# Superexchange as a rigorous lower bound: 5 electrons in 4 orbitals of OF at 1.95 Å

OF, with its nuclei 1.95 Å apart along z. We keep 5 electrons in 4 atom-centred combinations of ROHF/cc-pVTZ orbitals of the doublet, and freeze the other 12. They are 1 = p(O→F), 2 = p(F→O), 3 = py(F), 4 = py(O). Only the Coulomb integrals (pp|qq) and the larger exchange integrals (pq|pq) are kept, and the mean field of the others is included in h.

H = Σ h_pq E_pq + ½ Σ (pq|rs) (E_pq E_rs − δ_qr E_ps), where E_pq = a†_p↑ a_q↑ + a†_p↓ a_q↓. It is defined by these rounded integrals, in units of 5 millihartree, with h_pq = h_qp and (pq|rs) = (qp|rs) = (rs|pq). Any others are zero.
h11 = −457, h22 = −614, h33 = −604, h44 = −443, h12 = −20, h34 = −5
(11|11) = 161, (11|22) = 65, (11|33) = 58, (11|44) = 149, (22|22) = 182, (22|33) = 163, (22|44) = 57, (33|33) = 182, (33|44) = 52, (44|44) = 171
(14|14) = 8, (23|23) = 9

Proved bounds are rounded outwards, and the gaps between them come from the printed numbers. Means, estimates and other approximate numbers below are rounded one at a time, so a list of them can miss its exact total in the last digit, and one that shows as zero may just be small. The bounds and gains that are used to compare choices come from unrounded coefficients, so a proof with rounded ones can differ from them. Choices that are combined are tuned again together, so their gains do not simply add.

The aim is to bound the lowest energy E of 5 electrons from below, starting from the limit of weak hopping. Write n_p = E_pp, T_pq = E_pq + E_qp and S_p for the spin in orbital p, with numbers in place of subscripts, as in T12.

## Charges, spins and hops

An exchange integral K = (pq|pq) contributes −2K S_p·S_q − ½ K n_p n_q, and also moves a pair between the occupations (n_p, n_q) = (2, 0) and (0, 2) with the amplitude K. Adding K to the energy of each of those two makes that pair hopping a square. Dropping these squares leaves
H ≥ D − 20 T12 − 5 T34 − 16 S1·S4 − 18 S2·S3,
where D depends only on the occupations. It is Σ h_pp n_p, plus (pp|pp) for each doubly occupied orbital, plus ((pp|qq) − ½ K) n_p n_q for each p < q, less K where they hold (2, 0) or (0, 2).

Writing the occupations of orbitals 1 to 4 in a row, D is lowest for 1121, where it is −1736. If the hops t T_pq between two singly occupied orbitals lead to occupations that are higher by Δ and Δ′, second-order perturbation theory lowers their singlet by J ≈ 2t²/Δ + 2t²/Δ′. That is Anderson's superexchange, which is an estimate and not a bound.

| hop | t | rise in D | estimated J |
| --- | --- | --- | --- |
| T12 | −20 | 131 (to 2021), 73 (to 0221) | 17.07 |
| T34 | −5 | 135.5 (to 1112) | none |

## A trial state

H is small enough to diagonalize numerically, so we use the ground state to choose the total spin and up to six ways to pair the spins. Start from a spin state Φ with the occupations 1121, creating the electrons in the order of their orbitals. A bracket [pq] means that the spins of p and q are ↑↓ − ↓↑, and any other lone spin is up. Then mix in the hops, with amplitudes that are tuned between 0 and twice the estimate −t/Δ, and rounded:
Φ = 10[12] − 3[14]
X = 0.14 E12 + 0.24 E21 + 0.04 E43
ψ = (1 + X + X²/2) Φ
Summing exactly over its determinants gives, for the main couplings and hops,
⟨S1·S2⟩ ≈ −0.60, ⟨S1·S4⟩ ≈ 0.17
⟨T12⟩ ≈ 1.17
The hops contribute −23.775 to its energy and the rest of H −1728.508, both rounded up, so E ≤ −1752.28.

## Completing the square on each hop

When orbitals p and q hold two electrons, T_pq connects only their singlet |s⟩ to |20⟩ and |02⟩, each with the amplitude √2. For any α, α′ > 0 take the vectors x = α|20⟩ + √2 t|s⟩ and y = α′|02⟩ + √2 t|s⟩. The nonnegative operator xx†/α + yy†/α′ is then that part of t T_pq, plus α|20⟩⟨20| + α′|02⟩⟨02| + J|s⟩⟨s|. When they hold one or three electrons, T_pq has the eigenvalues ±1, so t T_pq + |t| ≥ 0. Altogether,
t T_pq ≥ −F(n_p, n_q) − J |s⟩⟨s|, with J = 2t²/α + 2t²/α′,
where F(2, 0) = α, F(0, 2) = α′, F = |t| when n_p + n_q is odd, and F = 0 otherwise. On singly occupied orbitals |s⟩⟨s| = ¼ − S_p·S_q.

A larger α gives a smaller J, but it is taken from the energy of the ionic occupations, which mustn't sink below the rest. So α can be about Δ, less |t| for each other hop that the transfer leaves with an odd number of electrons, plus the spin energy that the transfer destroys. Occupations with two transfers limit the sum of two α, and at a fixed sum, Σ t²/α is least with each α in proportion to |t|. These values were tuned numerically, and each J is rounded up. To allow for rounding, the tuning for a proof keeps 1.5 millihartree to spare on all the occupations but those of Φ.

| hop | Σ of the sizes of the other hops at its ends | α | α′ | J |
| --- | --- | --- | --- | --- |
| T12 | 0 | 158 | 36 | 27.29 |
| T34 | 0 | 10 | 10 | 10 |

A hop that has an odd number of electrons in 1121 itself would lose a whole |t| there. But its two values of F need only have a product of at least t², so move most of the cost to the other side:
T34: F(1, 2) = 6.7 and F(2, 1) = 3.74

Now H is at least D − Σ F plus spin terms. These are −J/4 for each hop whose orbitals are both singly occupied, and the Heisenberg model
27.29 S1·S2 − 16 S1·S4 − 18 S2·S3 + 10 S3·S4

## Bounding the spins

In 1121 only orbitals 1, 2 and 4 have spins, so concentrate on the couplings among those, and bound each of the others by itself. Each S_p·S_q lies between −¾ and ¼, which gives about −24.47. But a spin can't satisfy all its couplings at once, so split the model into clusters and bound each whole. Three spins with the couplings a, b and c have their lowest doublet at −(a + b + c)/4 − ½ √(a² + b² + c² − ab − bc − ca), because adding (a + b + c)/4 leaves an operator whose square is constant on doublets.

- 27.29 S1·S2 − 16 S1·S4 has a, b, c = 27.29, −16, 0, so the lowest doublet is near −21.78 and the state with all spins up near 2.82. It is at least −21.78.

With −J/4 for each hop between lone spins, summed and rounded down, the spin terms in 1121 are at least −21.78 − 6.83 = −28.61.

## Checking the occupations

An empty or doubly occupied orbital has no spin, so it drops out of its clusters, and what is left of each is bounded in the same way, rounding down. What remains is a classical problem: to find the lowest total among the 16 ways to occupy the orbitals. The closest contenders are these.

| occupations | D − D(1121) | Σ F | spin terms, at least | total |
| --- | --- | --- | --- | --- |
| 1121 | 0 | 3.74 | −28.61 | −32.35 |
| 1211 | 2 | 20 | −14 | −32 |
| 0212 | 12 | 42.7 | 0 | −30.7 |
| 2021 | 131 | 161.74 | 0 | −30.74 |

The other 12 have totals of at least −16. Hence E ≥ −1736 − 32.35 = −1768.35.

The lower bound is at most 16.07 below the upper bound. Evaluating each nonnegative part in ψ shows where that slack lies.

| part | slack |
| --- | --- |
| the squares for T12 | 6.47 |
| the squares for T34 | 3.37 |
| the squares for pair hopping | 0.26 |
| the bounds on the spin terms | 0.31 |
| occupations whose total isn't the lowest | 5.67 |
| rounding of the total and of the rows above | −0.01 |

## Letting α depend on the other orbitals

A transfer can cost much less once other electrons have moved, and a single α has to respect the cheapest case. The least rise in D for each of the main hops between lone spins, first from 1121 and then from any occupations with one electron at each of its ends, is: T12, 73 and −123.5.

The other orbitals' occupations commute with T_pq, so its squares may depend on them. When they differ from those in 1121, use other values β and β′ in place of α and α′. The singlet then costs 2t²/β + 2t²/β′, and any excess over J, rounded up, becomes F(1, 1).

With everything optimized again and nothing rounded, the bound would be about −1767.71 without any β. From there, using β for one hop would gain (computed, not proved): T12, 6.76. Do it for T12.

| hop | α | α′ | J | β, β′ and F(1, 1) |
| --- | --- | --- | --- | --- |
| T12 | 74 | 74 | 21.63 | 39, 25, 30.89 |
| T34 | 18 | 161 | 3.09 | none |

T34: F(1, 2) = 11 and F(2, 1) = 2.28

The clusters become
- 21.63 S1·S2 − 16 S1·S4 has a, b, c = 21.63, −16, 0, so the lowest doublet is near −17.76 and the state with all spins up near 1.41. It is at least −17.77.

With −J/4 for each hop between lone spins, summed and rounded down, the spin terms in 1121 are at least −17.77 − 5.41 = −23.18.

| occupations | D − D(1121) | Σ F | spin terms, at least | total |
| --- | --- | --- | --- | --- |
| 1121 | 0 | 2.28 | −23.18 | −25.46 |
| 1211 | 2 | 20 | −7.1 | −25.1 |
| 0212 | 12 | 36 | 0 | −24 |
| 2120 | 14 | 38 | 0 | −24 |
| 1202 | 157 | 181 | 0 | −24 |

The other 11 have totals of at least −8. Hence E ≥ −1736 − 25.46 = −1761.46.

The lower bound is at most 9.18 below the upper bound. Evaluating each nonnegative part in ψ shows where that slack lies.

| part | slack |
| --- | --- |
| the squares for T12 | 2.64 |
| the squares for T34 | 1.91 |
| the squares for pair hopping | 0.26 |
| the bounds on the spin terms | 0.13 |
| occupations whose total isn't the lowest | 4.24 |

## Result

So −1761.46 ≤ E ≤ −1752.28 is proved for this Hamiltonian. The window is 9.18 wide (about 46 millihartree). Diagonalizing in floating point gives E ≈ −1752.43, which isn't part of the proof.

# The same method for one Se–O σ and one π bond of SeO at 2.15 Å

SeO, with its nuclei 2.15 Å apart along z. We keep 4 electrons in 4 atom-centred combinations of RHF/def2-SVP orbitals, and freeze the other 38. They are 1 = p(Se→O), 2 = p(O→Se), 3 = py(Se), 4 = py(O). Only the Coulomb integrals (pp|qq) and the larger exchange integrals (pq|pq) are kept, and the mean field of the others is included in h.

H = Σ h_pq E_pq + ½ Σ (pq|rs) (E_pq E_rs − δ_qr E_ps), where E_pq = a†_p↑ a_q↑ + a†_p↓ a_q↓. It is defined by these rounded integrals, in units of 5 millihartree, with h_pq = h_qp and (pq|rs) = (qp|rs) = (rs|pq). Any others are zero.
h11 = −285, h22 = −425, h33 = −254, h44 = −395, h12 = −31, h34 = −8
(11|11) = 93, (11|22) = 65, (11|33) = 78, (11|44) = 57, (22|22) = 169, (22|33) = 50, (22|44) = 143, (33|33) = 85, (33|44) = 46, (44|44) = 154
(13|13) = 6, (24|24) = 9

The aim is to bound the lowest energy E of 4 electrons from below, starting from the limit of weak hopping.

## Charges, spins and hops

An exchange integral K = (pq|pq) contributes −2K S_p·S_q − ½ K n_p n_q, and also moves a pair between the occupations (n_p, n_q) = (2, 0) and (0, 2) with the amplitude K. Adding K to the energy of each of those two makes that pair hopping a square. Dropping these squares leaves
H ≥ D − 31 T12 − 8 T34 − 12 S1·S3 − 18 S2·S4,
where D depends only on the occupations. It is Σ h_pp n_p, plus (pp|pp) for each doubly occupied orbital, plus ((pp|qq) − ½ K) n_p n_q for each p < q, less K where they hold (2, 0) or (0, 2).

Writing the occupations of orbitals 1 to 4 in a row, D is lowest for 1111, where it is −927.5.

| hop | t | rise in D | estimated J |
| --- | --- | --- | --- |
| T12 | −31 | 111.5 (to 2011), 20.5 (to 0211) | 110.99 |
| T34 | −8 | 109.5 (to 1120), 37.5 (to 1102) | 4.58 |

## A trial state

H is small enough to diagonalize numerically, so we use the ground state to choose the total spin and up to six ways to pair the spins. Start from a spin state Φ with the occupations 1111, creating the electrons in the order of their orbitals. A bracket [pq] means that the spins of p and q are ↑↓ − ↓↑. Then mix in the hops, with amplitudes that are tuned between 0 and twice the estimate −t/Δ, and rounded:
Φ = 10[12][34] − 3[13][24]
X = 0.26 E12 + 0.63 E21 + 0.12 E34 + 0.12 E43
ψ = (1 + X + X²/2) Φ
Summing exactly over its determinants gives, for the main couplings and hops,
⟨S1·S2⟩ ≈ −0.47, ⟨S1·S3⟩ ≈ 0.11, ⟨S2·S4⟩ ≈ 0.11
⟨T12⟩ ≈ 1.69, ⟨T34⟩ ≈ 0.74
The hops contribute −58.38549 to its energy and the rest of H −916.75459, both rounded up, so E ≤ −975.14.

## Completing the square on each hop

These values were tuned numerically, and each J is rounded up.

| hop | Σ of the sizes of the other hops at its ends | α | α′ | J |
| --- | --- | --- | --- | --- |
| T12 | 0 | 78 | 63 | 55.15 |
| T34 | 0 | 16 | 20 | 14.4 |

Now H is at least D − Σ F plus spin terms. These are −J/4 for each hop whose orbitals are both singly occupied, and the Heisenberg model
55.15 S1·S2 − 12 S1·S3 − 18 S2·S4 + 14.4 S3·S4

## Bounding the spins

Each S_p·S_q lies between −¾ and ¼, which gives about −59.66. But a spin can't satisfy all its couplings at once, so split the model into clusters and bound each whole. The formula for three spins also gives the lowest singlet of four spins, with a, b, c = J12 + J34, J13 + J24, J14 + J23 in terms of their couplings. Every level of four spins that isn't a singlet appears among the four states with one spin down.

- 55.15 S1·S2 − 12 S1·S3 − 18 S2·S4 + 14.4 S3·S4 has a, b, c = 69.55, −30, 0, so the lowest singlet is near −54.11, the lowest state with one spin down near −39.15 and the state with all spins up near 9.89. It is at least −54.12.

With −J/4 for each hop between lone spins, summed and rounded down, the spin terms in 1111 are at least −54.12 − 17.39 = −71.51.

## Checking the occupations

What remains is a classical problem: to find the lowest total among the 19 ways to occupy the orbitals. The closest contenders are these.

| occupations | D − D(1111) | Σ F | spin terms, at least | total |
| --- | --- | --- | --- | --- |
| 1111 | 0 | 0 | −71.51 | −71.51 |
| 0220 | 8.5 | 79 | 0 | −70.5 |
| 0211 | 20.5 | 63 | −14.4 | −56.9 |
| 2002 | 27.5 | 98 | 0 | −70.5 |

The other 15 have totals of at least −38.5. Hence E ≥ −927.5 − 71.51 = −999.01.

The lower bound is at most 23.87 below the upper bound.

| part | slack |
| --- | --- |
| the squares for T12 | 4.25 |
| the squares for T34 | 8.18 |
| the squares for pair hopping | 0.13 |
| the bounds on the spin terms | 0.31 |
| occupations whose total isn't the lowest | 11.00 |

## Letting α depend on the other orbitals

The least rise in D for each of the main hops between lone spins, first from 1111 and then from any occupations with one electron at each of its ends, is: T12, 20.5 and −101; T34, 37.5 and −84.

The other orbitals' occupations commute with T_pq, so its squares may depend on them. When they differ from those in 1111, use other values β and β′ in place of α and α′.

With everything optimized again and nothing rounded, the bound would be about −998.56 without any β. From there, using β for one hop would gain (computed, not proved): T12, 14.43; T34, 8.49. Doing it for all of these would gain 16.53. A hop can help with others though not alone, so start from all of them, and leave out each in turn, smallest gain first, if nine tenths of that total remains. Do it for T12 and T34.

| hop | α | α′ | J | β, β′ and F(1, 1) |
| --- | --- | --- | --- | --- |
| T12 | 151 | 60 | 44.77 | 61, 46, 28.53 |
| T34 | 91 | 19 | 8.15 | 15, 20, 6.79 |

The clusters become
- 44.77 S1·S2 − 12 S1·S3 − 18 S2·S4 + 8.15 S3·S4 has a, b, c = 52.92, −30, 0, so the lowest singlet is near −42.09, the lowest state with one spin down near −33.07 and the state with all spins up near 5.73. It is at least −42.09.

With −J/4 for each hop between lone spins, summed and rounded down, the spin terms in 1111 are at least −42.09 − 13.23 = −55.32.

| occupations | D − D(1111) | Σ F | spin terms, at least | total |
| --- | --- | --- | --- | --- |
| 1111 | 0 | 0 | −55.32 | −55.32 |
| 0220 | 8.5 | 61 | 0 | −52.5 |
| 0211 | 20.5 | 66.79 | −8.16 | −54.45 |
| 2002 | 27.5 | 81 | 0 | −53.5 |
| 1102 | 37.5 | 47.53 | −44.78 | −54.81 |
| 1120 | 109.5 | 119.53 | −44.78 | −54.81 |
| 2011 | 111.5 | 157.79 | −8.16 | −54.45 |

The other 12 have totals of at least −38.5. Hence E ≥ −927.5 − 55.32 = −982.82.

The lower bound is at most 7.68 below the upper bound.

| part | slack |
| --- | --- |
| the squares for T12 | 0.39 |
| the squares for T34 | 5.19 |
| the squares for pair hopping | 0.13 |
| the bounds on the spin terms | 0.08 |
| occupations whose total isn't the lowest | 1.89 |

## Result

So −982.82 ≤ E ≤ −975.14 is proved for this Hamiltonian. The window is 7.68 wide (about 38 millihartree). Diagonalizing in floating point gives E ≈ −976.65, which isn't part of the proof.